# Finding the square that refutes an approximate density matrix: two C–H σ bonds and one C–N π bond of formaldoxime

Formaldoxime (CH₃NO, SMILES C=NO). Bond lengths in Å: C–N 1.26; C–H4 1.09; C–H5 1.08. We keep 6 electrons in 6 localized RHF/cc-pVDZ orbitals, and freeze the other 18. Filled in the mean field: 1 = σ(C–H4), 2 = σ(C–H5), 3 = π(C–N). Empty: 4 = σ*(C–H5), 5 = π*(C–N), 6 = σ*(C–H4). Only the repulsion integrals that round to at least 30 millihartree in size are kept, and the mean field of the others is included in h.

H = Σ h_pq E_pq + ½ Σ (pq|rs) (E_pq E_rs − δ_qr E_ps), where E_pq = a†_p↑ a_q↑ + a†_p↓ a_q↓. It is defined by these rounded integrals, in units of 10 millihartree, with h_pq = h_qp and (pq|rs) = (qp|rs) = (rs|pq). Any others are zero.
h11 = −297, h22 = −299, h33 = −248, h44 = −208, h55 = −221, h66 = −207, h12 = −11, h14 = −6, h16 = −35, h24 = −34, h26 = −6, h35 = −35, h46 = −7
(11|11) = 71, (11|22) = 40, (11|33) = 37, (11|44) = 41, (11|55) = 41, (11|66) = 64, (22|22) = 71, (22|33) = 38, (22|44) = 64, (22|55) = 41, (22|66) = 41, (33|33) = 51, (33|44) = 38, (33|55) = 51, (33|66) = 37, (44|44) = 64, (44|55) = 41, (44|66) = 42, (55|55) = 53, (55|66) = 41, (66|66) = 64
(15|15) = 3, (16|16) = 15, (24|24) = 15, (25|25) = 3, (35|35) = 15
(11|24) = 10, (11|26) = 3, (11|35) = 10, (22|14) = 3, (22|16) = 10, (22|35) = 10, (33|16) = 8, (33|24) = 7, (33|35) = −4, (44|16) = 10, (44|35) = 9, (55|16) = 9, (55|24) = 9, (55|35) = −3, (66|24) = 10, (66|35) = 9
(16|24) = 4, (16|35) = 3, (24|35) = 3

Proved bounds are rounded outwards. Means, estimates and other approximate numbers below are rounded one at a time, so a list of them can miss its exact total in the last digit, and one that shows as zero may just be small.

Several common approximations to the lowest energy E of 6 electrons aren't the energy of any state, so they can fall below E. When one does, its one- and two-electron density matrices must give a negative mean to some operator that is really nonnegative. The aim is to find a simple one, a square |A|² = A†A, since the same squares are what a rigorous lower bound would need.

## A trial state

H is small enough to diagonalize numerically, so we use the ground state and its energy to choose a short trial state, allowing up to six configurations and 20 determinants in all. For an upper bound, mix these configurations, where |↑↑2↓0↓⟩ means a†_1↑ a†_2↑ a†_3↑ a†_3↓ a†_4↓ a†_6↓ acting on the vacuum, and so on:
φ1 = |222000⟩
φ2 = |220020⟩
φ3 = |022002⟩
φ4 = |202200⟩
φ5 = |↑↑2↓0↓⟩ − |↑↓2↑0↓⟩ − |↓↑2↓0↑⟩ + |↓↓2↑0↑⟩
φ6 = |↑2↑0↓↓⟩ − |↑2↓0↑↓⟩ − |↓2↑0↓↑⟩ + |↓2↓0↑↑⟩
The determinant |222000⟩ has the energy −2·297 − 2·299 − 2·248 + 71 + 71 + 51 + 4·40 + 4·37 + 4·38 = −1035. By the Slater–Condon rules, the lower triangle of ⟨φi|H + 1035|φj⟩ is
φ1: 0
φ2: 15, 72
φ3: 15, 0, 177
φ4: 15, 0, 0, 179
φ5: 16, 0, 16, 16, 804
φ6: 12, 12, 12, 0, 24, 606
Take ψ = 200 φ1 − 38 φ2 − 16 φ3 − 16 φ4 − 3 φ5 − 3 φ6. Then ⟨ψ|H + 1035|ψ⟩ = −238414 and ⟨ψ|ψ⟩ = 42028, so E ≤ −1035 − 238414/42028 ≤ −1040.67.

## Three approximations

For each excited configuration φk, let v be its matrix element with φ1, d its diagonal element in the matrix above, and s = ⟨φk|φk⟩. Second-order (Epstein–Nesbet) perturbation theory gives it the amplitude −v/d and lowers the energy by v²/d. Treating the excitations as independent solves each 2 × 2 problem with φ1 exactly, which lowers the energy by √((d/2s)² + v²/s) − d/2s. The coupled electron pair approximation CEPA(0) keeps the couplings between the excitations, and solves Σ_l K_kl t_l = −v_k, with K the excited configurations' block of the matrix above. Each excitation then lowers the energy by −v t. We confine all three methods to these configurations, which we picked from the single and double excitations of φ1 in the ground state.

| configuration | v | d | s | second order | independent | CEPA(0) t | −v t |
| --- | --- | --- | --- | --- | --- | --- | --- |
| φ2 | 15 | 72 | 1 | 3.125 | 3.000 | −0.20609 | 3.091 |
| φ3 | 15 | 177 | 1 | 1.271 | 1.262 | −0.0824 | 1.236 |
| φ4 | 15 | 179 | 1 | 1.257 | 1.248 | −0.0823 | 1.235 |
| φ5 | 16 | 804 | 4 | 0.318 | 0.318 | −0.01622 | 0.260 |
| φ6 | 12 | 606 | 4 | 0.238 | 0.237 | −0.0134 | 0.161 |

The energies are about −1041.21 from second-order perturbation theory, −1041.07 from independent excitations and −1040.98 from CEPA(0). Diagonalizing gives E ≈ −1041.10 (computed, not proved), so one of them is too low. Consider second-order perturbation theory.

## Its density matrices

For u = φ1 + t φk, and E₁ the energy of φ1, ⟨u|H − E₁|u⟩ is 2tv + t²d, which is −v²/d at t = −v/d. So the method's energy is Σ w ⟨u|H|u⟩ for these unnormalized vectors u and weights w, with the amplitudes rounded:
u1 = φ1 − 0.208 φ2, with w = 1
u2 = φ1 − 0.085 φ3, with w = 1
u3 = φ1 − 0.084 φ4, with w = 1
u4 = φ1 − 0.02 φ5, with w = 1
u5 = φ1 − 0.02 φ6, with w = 1
u6 = φ1, with w = −4.060745
The last weight makes Σ w ⟨u|u⟩ = 1. With these rounded amplitudes, taking the means of all one- and two-electron operators by the same rule gives the energy −1041.21 and the occupations (1.982, 1.984, 1.912, 0.016, 0.088, 0.018), after rounding. Only φ1 has a negative weight. So a square can be negative only if it is smaller on the other vectors, taken together, than on φ1, for their lengths.

## The search

Let P_pp = a_p↓ a_p↑ and P_pq = a_q↓ a_p↑ + a_p↓ a_q↑ remove singlet pairs, let R_pq = (√2 a_q↑ a_p↑, a_q↓ a_p↑ + a_q↑ a_p↓, √2 a_q↓ a_p↓) remove a triplet pair, and let S_pq = ½ a_p† σ a_q, with σ the Pauli matrices. Write P12 for P_pq with p = 1 and q = 2, and so on, and sum a vector's square over its components. Squares of the P and R make up the D condition, those of their adjoints the Q condition, and those of the E and S the G condition. In each of the six types P, R, P†, R†, E and S, start from an operator A that annihilates φ1, and an operator B that takes φ1, or another configuration, to the same place as A takes an excited configuration. The mean of |A + cB|² is least at c = −⟨A†B⟩/⟨B†B⟩, where it is ⟨A†A⟩ − ⟨A†B⟩²/⟨B†B⟩. To find such pairs, compute these means for every A that annihilates φ1 and every B of its type that doesn't, apart from the E_pp and S_pp.

Of the 32 pairs with |⟨A†B⟩| > 0.02 and ⟨B†B⟩ > 0.1, the table has the eight with the largest ⟨A†B⟩²/⟨B†B⟩, taking at most two of each type.

| A | B | ⟨A†A⟩ | ⟨A†B⟩ | ⟨B†B⟩ | least mean |
| --- | --- | --- | --- | --- | --- |
| P55 | P33 | 0.0433 | −0.2080 | 0.9551 | −0.0020 |
| P66 | P11 | 0.0072 | −0.0850 | 0.9896 | −0.0001 |
| P11† | P66† | 0.0072 | −0.0850 | 0.9896 | −0.0001 |
| P33† | P55† | 0.0433 | −0.2080 | 0.9551 | −0.0020 |
| E16 | E61 | 0.0209 | −0.1700 | 1.9855 | 0.0063 |
| E35 | E53 | 0.0897 | −0.4160 | 1.9135 | −0.0007 |
| S16 | S61 | 0.01084 | 0.12750 | 1.48436 | −0.0001 |
| S35 | S53 | 0.0649 | 0.3120 | 1.4327 | −0.0030 |

An operator can take part in several excitations, and then it needs a partner for each. So in each type, take up to ten operators from the leading pairs, and try every set of two to four of them that has an A and a B and is connected by means above 0.02 in size. The best set is the one whose matrix of means ⟨X†Y⟩ has the lowest eigenvalue, after a penalty for each extra operator. Of the 48 sets tried, here is the best in each type, unless it has only two operators, with the lower triangle of its matrix of means.

For moving an electron:
E16: 0.0209
E35: 0.0000, 0.0897
E53: −0.0800, −0.4160, 1.9135
E61: −0.1700, −0.0800, 0.0000, 1.9855
Before rounding, its lowest eigenvalue is about −0.0239.

## A negative square

Among the best sets of each type, the most negative eigenvalue is about −0.0239, and comes from moving an electron. Rounding its eigenvector gives the square
|0.88 E16 + E35 + 0.25 E53 + 0.11 E61|²
Its matrix elements ⟨u|·|u⟩ in u1, u2, u3, u4, u5 and u6 are about 0.02877, 0.12838, 0.15025, 0.15192, 0.10232 and 0.14920. With their weights these add up to about −0.04422, and exact arithmetic confirms that the sum is negative. In ψ, which is a real state, the same square has the mean 0.00726.

## Result

So it is proved that no state, pure or mixed, has these density matrices: they break the G condition. The lowest eigenvalues of the whole D, Q and G matrices, in these operators, are about −0.0019, −0.0019 and −0.0298. Imposing all three conditions and minimizing gives a lower bound of about −1041.27 (computed, not proved), which is 0.06 below the approximate energy. So these squares rule out the method's density matrices, but this bound doesn't rule out its energy.

# The same method for two C–H σ bonds and one C–N π bond of formaldoxime with its C–H5 bond stretched to 2.15 Å

Formaldoxime (CH₃NO, SMILES C=NO), with its C–H5 bond stretched from 1.08 to 2.15 Å. Bond lengths in Å: C–N 1.26; C–H4 1.09. We keep 6 electrons in 6 localized RHF/cc-pVDZ orbitals, and freeze the other 18. Filled in the mean field: 1 = σ(C–H4), 2 = σ(C–H5), 3 = π(C–N). Empty: 4 = σ*(C–H5), 5 = π*(C–N), 6 = σ*(C–H4). Only the repulsion integrals that round to at least 30 millihartree in size are kept, and the mean field of the others is included in h.

H = Σ h_pq E_pq + ½ Σ (pq|rs) (E_pq E_rs − δ_qr E_ps), where E_pq = a†_p↑ a_q↑ + a†_p↓ a_q↓. It is defined by these rounded integrals, in units of 10 millihartree, with h_pq = h_qp and (pq|rs) = (qp|rs) = (rs|pq). Any others are zero.
h11 = −290, h22 = −213, h33 = −236, h44 = −204, h55 = −208, h66 = −192, h12 = −4, h14 = −5, h16 = −28, h24 = −47, h26 = −6, h35 = −27, h46 = −4
(11|11) = 70, (11|22) = 33, (11|33) = 38, (11|44) = 36, (11|55) = 42, (11|66) = 64, (22|22) = 44, (22|33) = 30, (22|44) = 45, (22|55) = 32, (22|66) = 32, (33|33) = 52, (33|44) = 33, (33|55) = 51, (33|66) = 37, (44|44) = 49, (44|55) = 35, (44|66) = 35, (55|55) = 53, (55|66) = 40, (66|66) = 64
(15|15) = 3, (16|16) = 15, (24|24) = 16, (35|35) = 15
(11|12) = −3, (11|16) = 3, (11|24) = 13, (11|26) = 4, (11|35) = 11, (22|12) = 3, (22|14) = 3, (22|16) = 5, (22|35) = 6, (33|16) = 7, (33|24) = 10, (33|35) = −4, (33|46) = −3, (44|12) = 3, (44|16) = 8, (44|35) = 6, (55|16) = 9, (55|24) = 12, (55|35) = −3, (55|46) = −3, (66|12) = −3, (66|24) = 12, (66|26) = 4, (66|35) = 10
(12|16) = 3, (13|15) = 3, (16|24) = 4, (16|35) = 4, (24|35) = 4

Several common approximations to the lowest energy E of 6 electrons aren't the energy of any state, so they can fall below E.

## A trial state

H is small enough to diagonalize numerically, so we use the ground state and its energy to choose a short trial state, allowing up to six configurations and 20 determinants in all. For an upper bound, mix these configurations, where |↑2↑0↓↓⟩ means a†_1↑ a†_2↑ a†_2↓ a†_3↑ a†_5↓ a†_6↓ acting on the vacuum, and so on:
φ1 = |222000⟩
φ2 = |202200⟩
φ3 = |220020⟩
φ4 = |022002⟩
φ5 = |↑2↑0↓↓⟩ − |↑2↓0↑↓⟩ − |↓2↑0↓↑⟩ + |↓2↓0↑↑⟩
φ6 = |2↑↑↓↓0⟩ − |2↑↓↓↑0⟩ − |2↓↑↑↓0⟩ + |2↓↓↑↑0⟩
The determinant |222000⟩ has the energy −2·290 − 2·213 − 2·236 + 70 + 44 + 52 + 4·33 + 4·38 + 4·30 = −908. By the Slater–Condon rules, the lower triangle of ⟨φi|H + 908|φj⟩ is
φ1: 0
φ2: 16, 47
φ3: 15, 0, 75
φ4: 15, 0, 0, 182
φ5: 16, 0, 16, 16, 618
φ6: −16, −16, −16, 0, −32, 356
Take ψ = 50 φ1 − 14 φ2 − 9 φ3 − 4 φ4 − φ5 + φ6. Then ⟨ψ|H + 908|ψ⟩ = −24711 and ⟨ψ|ψ⟩ = 2801, so E ≤ −908 − 24711/2801 ≤ −916.82.

## Three approximations

| configuration | v | d | s | second order | independent | CEPA(0) t | −v t |
| --- | --- | --- | --- | --- | --- | --- | --- |
| φ2 | 16 | 47 | 1 | 5.45 | 4.93 | −0.334 | 5.34 |
| φ3 | 15 | 75 | 1 | 3.00 | 2.89 | −0.192 | 2.88 |
| φ4 | 15 | 182 | 1 | 1.24 | 1.23 | −0.0809 | 1.21 |
| φ5 | 16 | 618 | 4 | 0.41 | 0.41 | −0.0178 | 0.28 |
| φ6 | −16 | 356 | 4 | 0.72 | 0.71 | 0.020 | 0.32 |

The energies are about −918.82 from second-order perturbation theory, −918.17 from independent excitations and −918.03 from CEPA(0). Diagonalizing gives E ≈ −917.93 (computed, not proved), so all three are too low. Consider second-order perturbation theory.

## Its density matrices

For u = φ1 + t φk, and E₁ the energy of φ1, ⟨u|H − E₁|u⟩ is 2tv + t²d, which is −v²/d at t = −v/d. So the method's energy is Σ w ⟨u|H|u⟩ for these unnormalized vectors u and weights w, with the amplitudes rounded:
u1 = φ1 − 0.34 φ2, with w = 1
u2 = φ1 − 0.2 φ3, with w = 1
u3 = φ1 − 0.082 φ4, with w = 1
u4 = φ1 − 0.026 φ5, with w = 1
u5 = φ1 + 0.045 φ6, with w = 1
u6 = φ1, with w = −4.173128
With these rounded amplitudes, taking the means of all one- and two-electron operators by the same rule gives the energy −918.82 and the occupations (1.984, 1.761, 1.909, 0.239, 0.091, 0.016), after rounding. Only φ1 has a negative weight. So a square can be negative only if it is smaller on the other vectors, taken together, than on φ1, for their lengths.

## The search

Of the 32 pairs with |⟨A†B⟩| > 0.02 and ⟨B†B⟩ > 0.1, the table has the eight with the largest ⟨A†B⟩²/⟨B†B⟩, taking at most two of each type.

| A | B | ⟨A†A⟩ | ⟨A†B⟩ | ⟨B†B⟩ | least mean |
| --- | --- | --- | --- | --- | --- |
| P44 | P22 | 0.1156 | −0.3400 | 0.8763 | −0.0163 |
| P55 | P33 | 0.0400 | −0.2000 | 0.9492 | −0.0021 |
| P22† | P44† | 0.1156 | −0.3400 | 0.8763 | −0.0163 |
| P33† | P55† | 0.0400 | −0.2000 | 0.9492 | −0.0021 |
| E24 | E42 | 0.2474 | −0.6800 | 1.7688 | −0.0140 |
| E35 | E53 | 0.1016 | −0.4000 | 1.9200 | 0.0183 |
| S24 | S42 | 0.1734 | 0.5100 | 1.3144 | −0.0245 |
| S35 | S53 | 0.0600 | 0.3000 | 1.4238 | −0.0032 |

Of the 48 sets tried, here is the best in each type, unless it has only two operators, with the lower triangle of its matrix of means.

For moving an electron:
E24: 0.2474
E35: 0.0000, 0.1016
E42: −0.6800, −0.1800, 1.7688
E53: −0.1800, −0.4000, 0.0000, 1.9200
Before rounding, its lowest eigenvalue is about −0.1063.

## A negative square

Among the best sets of each type, the most negative eigenvalue is about −0.1063, and comes from moving an electron. Rounding its eigenvector gives the square
|E24 + 0.9 E35 + 0.45 E42 + 0.27 E53|²
Its matrix elements ⟨u|·|u⟩ in u1, u2, u3, u4, u5 and u6 are about 0.186854, 0.437400, 0.554504, 0.556670, 0.341583 and 0.550800. With their weights these add up to about −0.22155, and exact arithmetic confirms that the sum is negative. In ψ, which is a real state, the same square has the mean 0.07724.

## Result

So it is proved that no state, pure or mixed, has these density matrices: they break the G condition. The lowest eigenvalues of the whole D, Q and G matrices, in these operators, are about −0.0142, −0.0142 and −0.1136. Imposing all three conditions and minimizing gives a lower bound of about −918.25 (computed, not proved), which rules out the approximate energy too, by 0.57.

# The same method for two C–H σ bonds and one C–N π bond of formaldoxime with its C–H5 bond stretched to 2.60 Å

Formaldoxime (CH₃NO, SMILES C=NO), with its C–H5 bond stretched from 1.08 to 2.60 Å. Bond lengths in Å: C–N 1.26; C–H4 1.09. We keep 6 electrons in 6 localized RHF/cc-pVDZ orbitals, and freeze the other 18. Filled in the mean field: 1 = σ(C–H4), 2 = σ(C–H5), 3 = π(C–N). Empty: 4 = σ*(C–H5), 5 = π*(C–N), 6 = σ*(C–H4). Only the repulsion integrals that round to at least 30 millihartree in size are kept, and the mean field of the others is included in h.

H = Σ h_pq E_pq + ½ Σ (pq|rs) (E_pq E_rs − δ_qr E_ps), where E_pq = a†_p↑ a_q↑ + a†_p↓ a_q↓. It is defined by these rounded integrals, in units of 10 millihartree, with h_pq = h_qp and (pq|rs) = (qp|rs) = (rs|pq). Any others are zero.
h11 = −285, h22 = −193, h33 = −233, h44 = −194, h55 = −205, h66 = −188, h12 = 1, h16 = −27, h24 = −48, h26 = −6, h35 = −26, h46 = −5
(11|11) = 70, (11|22) = 32, (11|33) = 38, (11|44) = 35, (11|55) = 42, (11|66) = 63, (22|22) = 39, (22|33) = 28, (22|44) = 41, (22|55) = 29, (22|66) = 30, (33|33) = 52, (33|44) = 32, (33|55) = 51, (33|66) = 36, (44|44) = 46, (44|55) = 34, (44|66) = 33, (55|55) = 53, (55|66) = 40, (66|66) = 64
(12|12) = 3, (14|14) = 3, (15|15) = 4, (16|16) = 14, (24|24) = 17, (35|35) = 15
(11|12) = −4, (11|16) = 4, (11|24) = 14, (11|26) = 5, (11|35) = 11, (22|12) = 3, (22|16) = 5, (22|35) = 5, (33|16) = 7, (33|24) = 11, (33|35) = −4, (33|46) = −4, (44|12) = 3, (44|16) = 7, (44|35) = 6, (55|16) = 9, (55|24) = 12, (55|35) = −3, (55|46) = −4, (66|12) = −4, (66|24) = 13, (66|26) = 5, (66|35) = 10
(12|14) = 3, (12|16) = 3, (13|15) = 3, (16|24) = 4, (16|26) = −3, (16|35) = 4, (24|35) = 4, (24|46) = −3

Several common approximations to the lowest energy E of 6 electrons aren't the energy of any state, so they can fall below E.

## A trial state

H is small enough to diagonalize numerically, so we use the ground state and its energy to choose a short trial state, allowing up to six configurations and 20 determinants in all. For an upper bound, mix these configurations, where |202↑0↓⟩ means a†_1↑ a†_1↓ a†_3↑ a†_3↓ a†_4↑ a†_6↓ acting on the vacuum, and so on:
φ1 = |222000⟩
φ2 = |202200⟩
φ3 = |220020⟩
φ4 = |022002⟩
φ5 = |202↑0↓⟩ − |202↓0↑⟩
φ6 = |↑2↑0↓↓⟩ − |↑2↓0↑↓⟩ − |↓2↑0↓↑⟩ + |↓2↓0↑↑⟩
The determinant |222000⟩ has the energy −2·285 − 2·193 − 2·233 + 70 + 39 + 52 + 4·32 + 4·38 + 4·28 − 2·3 = −875. By the Slater–Condon rules, the lower triangle of ⟨φi|H + 875|φj⟩ is
φ1: 0
φ2: 17, 33
φ3: 15, 0, 69
φ4: 14, 0, 0, 178
φ5: 0, −26, 0, 0, 158
φ6: 16, 0, 16, 16, 0, 596
Take ψ = 50 φ1 − 21 φ2 − 9 φ3 − 4 φ4 − 3 φ5 − φ6. Then ⟨ψ|H + 875|ψ⟩ = −34252 and ⟨ψ|ψ⟩ = 3060, so E ≤ −875 − 34252/3060 ≤ −886.19.

## Three approximations

| configuration | v | d | s | second order | independent | CEPA(0) t | −v t |
| --- | --- | --- | --- | --- | --- | --- | --- |
| φ2 | 17 | 33 | 1 | 8.76 | 7.19 | −0.592 | 10.06 |
| φ3 | 15 | 69 | 1 | 3.26 | 3.12 | −0.21297 | 3.19 |
| φ4 | 14 | 178 | 1 | 1.10 | 1.09 | −0.077 | 1.08 |
| φ5 | 0 | 158 | 2 | 0.00 | 0.00 | −0.097 | 0.00 |
| φ6 | 16 | 596 | 4 | 0.43 | 0.43 | −0.0191 | 0.31 |

The energies are about −888.55 from second-order perturbation theory, −886.83 from independent excitations and −889.64 from CEPA(0). Diagonalizing gives E ≈ −887.93 (computed, not proved), so two of them are too low. Consider second-order perturbation theory.

## Its density matrices

For u = φ1 + t φk, and E₁ the energy of φ1, ⟨u|H − E₁|u⟩ is 2tv + t²d, which is −v²/d at t = −v/d. So the method's energy is Σ w ⟨u|H|u⟩ for these unnormalized vectors u and weights w, with the amplitudes rounded:
u1 = φ1 − 0.515 φ2, with w = 1
u2 = φ1 − 0.217 φ3, with w = 1
u3 = φ1 − 0.079 φ4, with w = 1
u4 = φ1 − 0.027 φ6, with w = 1
u5 = φ1, with w = −3.321471
With these rounded amplitudes, taking the means of all one- and two-electron operators by the same rule gives the energy −888.55 and the occupations (1.985, 1.470, 1.903, 0.530, 0.097, 0.015), after rounding. Only φ1 has a negative weight. So a square can be negative only if it is smaller on the other vectors, taken together, than on φ1, for their lengths.

## The search

Of the 22 pairs with |⟨A†B⟩| > 0.02 and ⟨B†B⟩ > 0.1, the table has the eight with the largest ⟨A†B⟩²/⟨B†B⟩, taking at most two of each type.

| A | B | ⟨A†A⟩ | ⟨A†B⟩ | ⟨B†B⟩ | least mean |
| --- | --- | --- | --- | --- | --- |
| P44 | P22 | 0.2652 | −0.5150 | 0.7348 | −0.0957 |
| P55 | P33 | 0.0471 | −0.2170 | 0.9500 | −0.0025 |
| P22† | P44† | 0.2652 | −0.5150 | 0.7348 | −0.0957 |
| P33† | P55† | 0.0471 | −0.2170 | 0.9500 | −0.0025 |
| E24 | E42 | 0.5304 | −1.0300 | 1.4695 | −0.1915 |
| E35 | E53 | 0.1000 | −0.4340 | 1.9058 | 0.0012 |
| S24 | S42 | 0.3978 | 0.7725 | 1.1022 | −0.1436 |
| S35 | S53 | 0.07063 | 0.32550 | 1.42499 | −0.0037 |

Of the 27 sets tried, the best in each type has only two operators.

## A negative square

Among the best sets of each type, the most negative eigenvalue is about −0.1320, and comes from moving an electron. Rounding its eigenvector gives the square
|E24 + 0.64 E42|²
Its matrix elements ⟨u|·|u⟩ in u1, u2, u3, u4 and u5 are about 0.03125, 0.85778, 0.82431, 0.82159 and 0.81920. With their weights these add up to about −0.18602, and exact arithmetic confirms that the sum is negative. In ψ, which is a real state, the same square has the mean 0.11201.

## Result

So it is proved that no state, pure or mixed, has these density matrices: they break the G condition. The lowest eigenvalues of the whole D, Q and G matrices, in these operators, are about −0.0660, −0.0660 and −0.1320. Imposing all three conditions and minimizing gives a lower bound of about −888.36 (computed, not proved), which rules out the approximate energy too, by 0.19.

# The same method for the out-of-plane π electrons of difluoroacetylene with its C2–C3–F4 angle at 140°

Difluoroacetylene (C₂F₂, SMILES FC#CF, with its heavy atoms numbered from the left), with its C2–C3–F4 angle set to 140°. Bond lengths in Å: C2–C3 1.20. We keep 6 electrons in 4 delocalized RHF/6-31G* orbitals, named by their main parts, and freeze the other 24. Filled in the mean field: 1 = p(F1) + p(C2) + p(F4), 2 = p(F1) − p(F4), 3 = p(F1) − p(C2) − p(C3) + p(F4). Empty: 4 = p(C2) − p(C3).

H = Σ h_pq E_pq + ½ Σ (pq|rs) (E_pq E_rs − δ_qr E_ps), where E_pq = a†_p↑ a_q↑ + a†_p↓ a_q↓. It is defined by these rounded integrals, in units of 10 millihartree, with h_pq = h_qp and (pq|rs) = (qp|rs) = (rs|pq). Any others are zero.
h11 = −250, h22 = −248, h33 = −210, h44 = −177, h12 = −1, h13 = −6, h14 = 1, h23 = 3, h24 = 3, h34 = 2
(11|11) = 64, (11|22) = 31, (11|33) = 34, (11|44) = 34, (22|22) = 67, (22|33) = 33, (22|44) = 33, (33|33) = 46, (33|44) = 47, (44|44) = 51
(12|12) = 15, (13|13) = 6, (14|14) = 3, (23|23) = 6, (24|24) = 3, (34|34) = 13
(11|12) = 17, (11|13) = 10, (11|14) = −5, (11|23) = 5, (11|24) = −3, (11|34) = −8, (22|12) = −15, (22|13) = 4, (22|14) = 1, (22|23) = −12, (22|24) = −6, (22|34) = 8, (33|12) = −1, (33|13) = −5, (33|14) = 1, (33|23) = 2, (33|24) = 2, (33|34) = −1, (44|12) = −1, (44|13) = −6, (44|14) = 1, (44|23) = 3, (44|24) = 4, (44|34) = 1
(12|13) = 4, (12|14) = −3, (12|23) = 7, (12|24) = 1, (12|34) = −7, (13|14) = −3, (13|24) = −3, (14|23) = −2, (14|34) = −3, (23|24) = 3, (23|34) = −2, (24|34) = 1

Several common approximations to the lowest energy E of 6 electrons aren't the energy of any state, so they can fall below E.

## A trial state

H is small enough to diagonalize numerically, so we use the ground state and its energy to choose a short trial state, allowing up to six configurations and 20 determinants in all. For an upper bound, mix these configurations, where |↑2↓2⟩ means a†_1↑ a†_2↑ a†_2↓ a†_3↓ a†_4↑ a†_4↓ acting on the vacuum, and so on:
φ1 = |2220⟩
φ2 = |2202⟩
φ3 = |↑2↓2⟩ − |↓2↑2⟩
φ4 = |0222⟩
φ5 = |2↑↓2⟩ − |2↓↑2⟩
φ6 = |2022⟩
The determinant |2220⟩ has the energy −2·250 − 2·248 − 2·210 + 64 + 67 + 46 + 4·31 + 4·34 + 4·33 − 2·15 − 2·6 − 2·6 = −901. By the Slater–Condon rules, the lower triangle of ⟨φi|H + 901|φj⟩ is
φ1: 0
φ2: 13, 83
φ3: 6, −8, 256
φ4: 3, 6, −38, 203
φ5: −2, 4, 4, −8, 252
φ6: 3, 6, −14, 15, 32, 204
Take ψ = 100 φ1 − 15 φ2 − 3 φ3 − φ4 + φ5 − φ6. Then ⟨ψ|H + 901|ψ⟩ = −23396 and ⟨ψ|ψ⟩ = 10247, so E ≤ −901 − 23396/10247 ≤ −903.28.

## Three approximations

| configuration | v | d | s | second order | independent | CEPA(0) t | −v t |
| --- | --- | --- | --- | --- | --- | --- | --- |
| φ2 | 13 | 83 | 1 | 2.04 | 1.99 | −0.1582 | 2.06 |
| φ3 | 6 | 256 | 2 | 0.14 | 0.14 | −0.031 | 0.19 |
| φ4 | 3 | 203 | 1 | 0.04 | 0.04 | −0.0145 | 0.04 |
| φ5 | −2 | 252 | 2 | 0.02 | 0.02 | 0.012 | 0.02 |
| φ6 | 3 | 204 | 1 | 0.04 | 0.04 | −0.013 | 0.04 |

The energies are about −903.28 from second-order perturbation theory, −903.23 from independent excitations and −903.35 from CEPA(0). Diagonalizing gives E ≈ −903.31 (computed, not proved), so one of them is too low. Consider CEPA(0).

## Its density matrices

The linear equations make ⟨u|H − E₁|u⟩ stationary, for u = φ1 + Σ t φ and E₁ the energy of φ1, and its value is then Σ v t. So the method's energy is Σ w ⟨u|H|u⟩ for these unnormalized vectors u and weights w, with the amplitudes rounded:
u1 = φ1 − 0.158 φ2 − 0.031 φ3 − 0.015 φ4 + 0.012 φ5 − 0.013 φ6, with w = 1
u2 = φ1, with w = −0.027568
With these rounded amplitudes, taking the means of all one- and two-electron operators by the same rule gives the energy −903.35 and the occupations (1.998, 1.999, 1.948, 0.055), after rounding. Only φ1 has a negative weight. So a square can be negative only if it is smaller on u1 than on φ1, for their lengths.

## The search

Of the 17 pairs with |⟨A†B⟩| > 0.02 and ⟨B†B⟩ > 0.1, the table has the eight with the largest ⟨A†B⟩²/⟨B†B⟩, taking at most two of each type.

| A | B | ⟨A†A⟩ | ⟨A†B⟩ | ⟨B†B⟩ | least mean |
| --- | --- | --- | --- | --- | --- |
| P44 | P13 | 0.0276 | 0.0620 | 1.9493 | 0.0256 |
| P44 | P33 | 0.0276 | −0.1580 | 0.9728 | 0.0019 |
| P13† | P44† | 0.00384 | 0.06200 | 0.97243 | −0.0001 |
| P33† | P44† | 0.0250 | −0.1580 | 0.9724 | −0.0007 |
| E14 | E43 | 0.0024 | 0.0620 | 1.9449 | 0.0004 |
| E34 | E43 | 0.0521 | −0.3160 | 1.9449 | 0.0008 |
| S14 | S43 | 0.0018 | −0.0465 | 1.4586 | 0.0003 |
| S34 | S43 | 0.0391 | 0.2370 | 1.4586 | 0.0006 |

Of the 50 sets tried, here is the best in each type, unless it has only two operators, with the lower triangle of its matrix of means.

For removing a singlet pair:
P44: 0.0276
P33: −0.1580, 0.9728
P13: 0.0620, 0.0009, 1.9493
P23: −0.0240, −0.0003, −0.0007, 1.9478
Before rounding, its lowest eigenvalue is about −0.0004.

For moving an electron:
E34: 0.0521
E41: 0.0620, 1.9449
E42: −0.0240, 0.0000, 1.9449
E43: −0.3160, 0.0000, 0.0000, 1.9449
Before rounding, its lowest eigenvalue is about −0.0014.

For moving an electron with a spin matrix:
S34: 0.0391
S41: −0.0465, 1.4586
S43: 0.2370, 0.0000, 1.4586
Before rounding, its lowest eigenvalue is about −0.0009.

## A negative square

Among the best sets of each type, the most negative eigenvalue is about −0.0014, and comes from moving an electron. Rounding its eigenvector gives the square
|E34 − 0.03 E41 + 0.01 E42 + 0.16 E43|²
Its matrix elements ⟨u|·|u⟩ in u1 and u2 are about 0.00002 and 0.05320. With their weights these add up to about −0.00145, and exact arithmetic confirms that the sum is negative. In ψ, which is a real state, the same square has the mean 0.00020.

## Result

So it is proved that no state, pure or mixed, has these density matrices: they break the G condition. The lowest eigenvalues of the whole D, Q and G matrices, in these operators, are about −0.0007, −0.0008 and −0.0015. Imposing all three conditions and minimizing gives a lower bound of about −903.31 (computed, not proved), which rules out the approximate energy too, by 0.04.

# The same method for the out-of-plane π electrons of difluoroacetylene with its C2–C3–F4 angle at 180°

Difluoroacetylene (C₂F₂, SMILES FC#CF, with its heavy atoms numbered from the left), with its C2–C3–F4 angle set to 180°. Bond lengths in Å: C2–C3 1.20. We keep 6 electrons in 4 delocalized RHF/6-31G* orbitals, named by their main parts, and freeze the other 24. Filled in the mean field: 1 = p(F1) + p(C3) + p(F4), 2 = p(F1) − p(F4), 3 = p(F1) − p(C2) − p(C3) + p(F4). Empty: 4 = p(C2) − p(C3).

H = Σ h_pq E_pq + ½ Σ (pq|rs) (E_pq E_rs − δ_qr E_ps), where E_pq = a†_p↑ a_q↑ + a†_p↓ a_q↓. It is defined by these rounded integrals, in units of 10 millihartree, with h_pq = h_qp and (pq|rs) = (qp|rs) = (rs|pq). Any others are zero.
h11 = −247, h22 = −247, h33 = −208, h44 = −176, h13 = −6, h23 = −1, h24 = 3
(11|11) = 49, (11|22) = 45, (11|33) = 34, (11|44) = 34, (22|22) = 53, (22|33) = 32, (22|44) = 32, (33|33) = 46, (33|44) = 47, (44|44) = 51
(12|12) = 30, (13|13) = 6, (14|14) = 4, (23|23) = 5, (24|24) = 3, (34|34) = 13
(11|12) = −10, (11|13) = 7, (11|14) = 2, (11|23) = −3, (11|24) = −4, (11|34) = 3, (22|12) = 9, (22|13) = 8, (22|14) = −1, (22|23) = 5, (22|24) = −6, (22|34) = −3, (33|13) = −5, (33|23) = −1, (33|24) = 3, (44|13) = −6, (44|14) = −1, (44|23) = −1, (44|24) = 4
(12|13) = −2, (12|14) = −5, (12|23) = 11, (12|34) = −10, (13|14) = 1, (13|24) = −4, (14|23) = −3, (14|34) = −3, (23|24) = −1, (23|34) = −2, (24|34) = −1

Several common approximations to the lowest energy E of 6 electrons aren't the energy of any state, so they can fall below E.

## A trial state

H is small enough to diagonalize numerically, so we use the ground state and its energy to choose a short trial state, allowing up to six configurations and 20 determinants in all. For an upper bound, mix these configurations, where |↑2↓2⟩ means a†_1↑ a†_2↑ a†_2↓ a†_3↓ a†_4↑ a†_4↓ acting on the vacuum, and so on:
φ1 = |2220⟩
φ2 = |2202⟩
φ3 = |↑2↓2⟩ − |↓2↑2⟩
φ4 = |2↑2↓⟩ − |2↓2↑⟩
φ5 = |0222⟩
The determinant |2220⟩ has the energy −2·247 − 2·247 − 2·208 + 49 + 53 + 46 + 4·45 + 4·34 + 4·32 − 2·30 − 2·6 − 2·5 = −894. By the Slater–Condon rules, the lower triangle of ⟨φi|H + 894|φj⟩ is
φ1: 0
φ2: 13, 77
φ3: 6, −6, 246
φ4: 4, 4, −26, 158
φ5: 4, 6, −30, 10, 184
Take ψ = 100 φ1 − 16 φ2 − 3 φ3 − 2 φ4 − 2 φ5. Then ⟨ψ|H + 894|ψ⟩ = −25634 and ⟨ψ|ψ⟩ = 10286, so E ≤ −894 − 25634/10286 ≤ −896.49.

## Three approximations

| configuration | v | d | s | second order | independent | CEPA(0) t | −v t |
| --- | --- | --- | --- | --- | --- | --- | --- |
| φ2 | 13 | 77 | 1 | 2.195 | 2.136 | −0.16855 | 2.191 |
| φ3 | 6 | 246 | 2 | 0.146 | 0.146 | −0.0337 | 0.202 |
| φ4 | 4 | 158 | 2 | 0.101 | 0.101 | −0.0253 | 0.101 |
| φ5 | 4 | 184 | 1 | 0.087 | 0.087 | −0.02036 | 0.081 |

The energies are about −896.53 from second-order perturbation theory, −896.47 from independent excitations and −896.58 from CEPA(0). Diagonalizing gives E ≈ −896.54 (computed, not proved), so one of them is too low. Consider CEPA(0).

## Its density matrices

The linear equations make ⟨u|H − E₁|u⟩ stationary, for u = φ1 + Σ t φ and E₁ the energy of φ1, and its value is then Σ v t. So the method's energy is Σ w ⟨u|H|u⟩ for these unnormalized vectors u and weights w, with the amplitudes rounded:
u1 = φ1 − 0.169 φ2 − 0.034 φ3 − 0.025 φ4 − 0.02 φ5, with w = 1
u2 = φ1, with w = −0.032523
With these rounded amplitudes, taking the means of all one- and two-electron operators by the same rule gives the energy −896.58 and the occupations (1.997, 1.999, 1.941, 0.064), after rounding. Only φ1 has a negative weight. So a square can be negative only if it is smaller on u1 than on φ1, for their lengths.

## The search

Of the 22 pairs with |⟨A†B⟩| > 0.02 and ⟨B†B⟩ > 0.1, the table has the eight with the largest ⟨A†B⟩²/⟨B†B⟩, taking at most two of each type.

| A | B | ⟨A†A⟩ | ⟨A†B⟩ | ⟨B†B⟩ | least mean |
| --- | --- | --- | --- | --- | --- |
| P24 | P22 | 0.0650 | −0.0500 | 0.9987 | 0.0625 |
| P44 | P33 | 0.0313 | −0.1690 | 0.9691 | 0.0018 |
| R14 | R12 | 0.1821 | −0.1500 | 5.9869 | 0.1783 |
| R34 | R23 | 0.0131 | 0.1500 | 5.8179 | 0.0092 |
| P13† | P44† | 0.0046 | 0.0680 | 0.9675 | −0.0002 |
| P33† | P44† | 0.02856 | −0.16900 | 0.96748 | −0.0010 |
| E34 | E43 | 0.0594 | −0.3380 | 1.9362 | 0.0004 |
| S34 | S43 | 0.0446 | 0.2535 | 1.4522 | 0.0003 |

Of the 62 sets tried, here is the best in each type, unless it has only two operators, with the lower triangle of its matrix of means.

For removing a singlet pair:
P44: 0.0313
P33: −0.1690, 0.9691
P13: 0.0680, 0.0014, 1.9421
Before rounding, its lowest eigenvalue is about −0.0006.

For removing a triplet pair:
R14: 0.1821
R34: 0.0386, 0.0131
R23: 0.0000, 0.1500, 5.8179
Before rounding, its lowest eigenvalue is about 0.0010.

For moving an electron:
E34: 0.0594
E41: 0.0680, 1.9362
E43: −0.3380, 0.0000, 1.9362
Before rounding, its lowest eigenvalue is about −0.0019.

For moving an electron with a spin matrix:
S34: 0.0446
S41: −0.0510, 1.4522
S43: 0.2535, 0.0000, 1.4522
Before rounding, its lowest eigenvalue is about −0.0014.

## A negative square

Among the best sets of each type, the most negative eigenvalue is about −0.0019, and comes from moving an electron. Rounding its eigenvector gives the square
|E34 − 0.04 E41 + 0.17 E43|²
Its matrix elements ⟨u|·|u⟩ in u1 and u2 are about 0.00011 and 0.06100. With their weights these add up to about −0.00187, and exact arithmetic confirms that the sum is negative. In ψ, which is a real state, the same square has the mean 0.00041.

## Result

So it is proved that no state, pure or mixed, has these density matrices: they break the G condition. The lowest eigenvalues of the whole D, Q and G matrices, in these operators, are about −0.0010, −0.0012 and −0.0021. Imposing all three conditions and minimizing gives a lower bound of about −896.54 (computed, not proved), which rules out the approximate energy too, by 0.04.